Li²⁺ in a spherical cavity with a screening cloud and a Robin wall: Temple and Lehmann bounds

In atomic units, H = −½∇² − 3/r + 6 − 8r² acts in the 3D continuum region r < 0.5, with ∂ψ/∂r = −½ψ at r = 0.5. The terms after the first two are the potential of a uniform cloud of charge −2 that fills the ball. Enclose E, the lowest level with ℓ = 0. Levels are counted within that sector.

Bounds, including intermediate ones, are rounded outwards (lower ones down, upper ones up). Gaps and percentages come from the printed numbers.

If E < ρ ≤ E₂, the second level, then (H − E)(H − ρ) ≥ 0. That gives Temple's E ≥ ⟨H⟩ − variance/(ρ − ⟨H⟩) whenever ⟨H⟩ < ρ. A polynomial with one node whose local energy Hψ/ψ is proved to exceed 28.8 shows that E₂ does too. Rounding down, take ρ = 28.

Put r = ½x and write the radial function as f(x). On 0 < x < 1,
  Hf = [−2x f″ − 4f′ − (6 − 6x + 2x³)f]/x.
The measure is x² dx, and f needs f′(1) = −(1/4)f(1). The first three basis functions are
  f₁ = 5 − x,  Hf₁ = −26/x + 36 − 6x − 10x² + 2x³
  f₂ = 9x − 5x²,  Hf₂ = −36/x + 6 + 84x − 30x² − 18x³ + 10x⁴
  f₃ = 13x² − 9x³,  Hf₃ = −156 + 138x + 132x² − 54x³ − 26x⁴ + 18x⁵
i, j | ⟨fᵢ, fⱼ⟩ | ⟨fᵢ, Hfⱼ⟩ | ⟨Hfᵢ, Hfⱼ⟩
1, 1 | 181/30 | −1301/70 | 60071/315
1, 2 | 317/60 | −1797/140 | 174617/630
2, 2 | 167/35 | −1282/315 | 544627/1155
1, 3 | 97/21 | −331/35 | 737351/3465
2, 3 | 239/56 | 397/630 | 1004519/2310
3, 3 | 109/28 | 102307/13860 | 1918439/3003

Alone, f₁ has ⟨H⟩ = −3903/1267 ≈ −3.081 and variance 22.12. Subtracting 22.12/31.08 ≈ 0.712 gives E ≥ −3.793.
The 2×2 secular equation 18501ε² − 474070ε − 1886379 = 0 has roots −3.5008 and 29.125 (rounded up), so E ≤ −3.5008. Lehmann's vector, which maximizes the Temple bound, is near
  f = 3f₁ − 2f₂ = 15 − 21x + 10x²,
  Hf = −6/x + 96 − 186x + 30x² + 42x³ − 20x⁴,
with ⟨H⟩ = −18599/6291 ≈ −2.9564 and variance 18.94. Subtracting 18.94/30.96 ≈ 0.6118 gives E ≥ −3.569.
The 3×3 secular equation ε³ − 137.973ε² + 2765.63ε + 11491.0 ≈ 0 has roots −3.5207, 29.018 and 112.48 (rounded up), so E ≤ −3.5207. Lehmann's vector is near
  f = 13f₁ − 9f₂ + 2f₃ = 65 − 94x + 71x² − 18x³,
  Hf = −14/x + 102 − 558x + 404x² + 80x³ − 142x⁴ + 36x⁵,
with ⟨H⟩ ≈ −3.5009 and variance 0.7306. Subtracting 0.7306/31.50 ≈ 0.0232 gives E ≥ −3.5241.

More polynomials close the gap, which is given relative to Δ = E₂ − E ≈ 32.4:
functions | Ritz upper | Temple with Ritz's vector | Lehmann lower | gap/Δ | seconds
1 | −3.08 | −3.80 | −3.80 | 0.022 | 0.002
2 | −3.500 | −3.633 | −3.569 | 0.0021 | 0.003
3 | −3.5207 | −3.5284 | −3.5238 | 9.6e-5 | 0.003
4 | −3.52124 | −3.52150 | −3.52141 | 5.2e-6 | 0.004
6 | −3.5212588466 | −3.5212588596 | −3.5212588538 | 2.2e-10 | 0.008

At ρ = 28, raising the lower bound from −3.5238 to −3.5212588538 closes 82% of the 3-function gap.

Local-energy bounds on the same level with ∂ψ/∂r = −σψ at r = 0.5:
σ | lower | upper
0 | −4.700 | −4.699
2 | −0.736 | −0.735
20 | 7.082 | 7.083
∞ (ψ = 0) | 9.457 | 9.458
The level crosses zero between σ = 2 and 20.